An electron around a charged core in a spherical shell with a Robin wall: local-energy bounds

In effective atomic units, H = −½∇² + 1/r acts in the 3D continuum region 2 < r < 4, with ∂ψ/∂r = 2ψ at r = 2 and ψ = 0 at r = 4. Bound E, the second level with ℓ = 0, from both sides. Levels are counted within that sector.

Bounds, including intermediate ones, are rounded outwards (lower ones down, upper ones up). Gaps and shortfalls come from the printed numbers.

Since 1/r ≥ 0.25, and the second level without it is at least 3.718, E ≥ 3.968.

Put r = 2 + 2x and write the radial function as f(x)/r. On 0 < x < 1,
  Hf = [−(1 + x)f″ + 4f]/(8 + 8x).
The boundary conditions are f′(0) = 5f(0) and f(1) = 0. Any such f with one simple node and a bounded local energy e = Hf/f is the second eigenfunction of H − e, with eigenvalue 0, so E lies between the extremes of e. The node is put at x = 3/7. For e to stay finite, f needs f″(1) = 0 and f″(3/7) = 0.

The simplest choice is f = 1755 + 8775x − 29466x² − 37610x³ + 105791x⁴ − 49245x⁵ = (1 − x)(3 − 7x)(585 + 4875x + 5063x² − 7035x³). Then e = (5496 + 44961x + 40238x² − 7035x³)/(1170 + 10920x + 19876x² − 3944x³ − 14070x⁴), which is least near x = 0.45 and greatest at x = 1, so 3.62 ≤ E ≤ 6.00.

Degree 9 allows:
  f = (1 − x)(3 − 7x)(63 + 525x + 697x² − 455x³ − 1003x⁴ − 35x⁵ + 903x⁶ − 343x⁷) = 189 + 945x − 2718x² − 4660x³ + 6420x⁴ + 6740x⁵ − 3962x⁶ − 10304x⁷ + 9751x⁸ − 2401x⁹,
  f′ = 945 − 5436x − 13980x² + 25680x³ + 33700x⁴ − 23772x⁵ − 72128x⁶ + 78008x⁷ − 21609x⁸,
  f″ = −5436 − 27960x + 77040x² + 134800x³ − 118860x⁴ − 432768x⁵ + 546056x⁶ − 172872x⁷,
  (8 + 8x)·Hf = 6192 + 37176x − 59952x² − 230480x³ + 9740x⁴ + 578588x⁵ − 129136x⁶ − 414400x⁷ + 211876x⁸ − 9604x⁹,
  e = (516 + 4818x + 9860x² + 2418x³ − 14135x⁴ − 4543x⁵ + 7077x⁶ − 343x⁷)/(126 + 1176x + 2444x² + 484x³ − 2916x⁴ − 2076x⁵ + 1736x⁶ + 1120x⁷ − 686x⁸).
Expand both polynomials in x^j(1 − x)^(8 − j):
j | numerator | denominator | ratio
0 | 516 | 126 | 4.0952
1 | 8946 | 2184 | 4.0962
2 | 58034 | 14204 | 4.0858
3 | 191652 | 46900 | 4.0864
4 | 350605 | 86144 | 4.0700
5 | 357823 | 88196 | 4.0571
6 | 196344 | 47736 | 4.1131
7 | 52746 | 13024 | 4.0499
8 | 5668 | 1408 | 4.0256
The denominators are positive, so f has no other zero and e is a weighted mean of the ratios. Rows 8 and 6, rounded outwards, prove 4.0255 ≤ E ≤ 4.1132. Subdivision sharpens that to 4.0255 ≤ E ≤ 4.0953, with e least at x = 1.

The next level in the sector is Δ ≈ 5.08 higher. Polynomials that share a numerical solution's node, near x = 0.4292, are fitted to flatten e about its energy. Checked exactly, they give:
degree | lower | upper | gap/Δ | seconds
7 | 4.00 | 4.14 | 0.028 | 0.01
9 | 4.0765 | 4.0817 | 0.0010 | 0.02
11 | 4.079114 | 4.079210 | 1.9e-5 | 0.02
13 | 4.0791628 | 4.0791641 | 2.6e-7 | 0.03

At E ≈ 4.079 the eigenfunction's series begins 1 + 5x − 14.3x² − 24.5x³ + 32.8x⁴ + 38.8x⁵, and f/189 begins 1 + 5x − 14.4x² − 24.7x³ + 34.0x⁴ + 35.7x⁵. The printed f of degree 9 has ⟨r⟩ ≈ 2.894, against 2.894 for the eigenfunction (both uncertified). Its bounds are 0.014 Δ apart, while its mean energy is only 8.6e-8 Δ above E (from unrounded values). With the node held at 3/7, the fit of degree 13 gives only 4.067 ≤ E ≤ 4.092, a gap of 0.0049 Δ. The comparison bound falls short of the best upper bound by 0.022 Δ (potential's minimum).

Local-energy bounds on the same level with ∂ψ/∂r = −σψ at r = 4:
σ | lower | upper
0 | 2.2836 | 2.2837
0.2 | 2.3712 | 2.3713
2 | 3.0139 | 3.0140
∞ (ψ = 0) | 4.0791 | 4.0792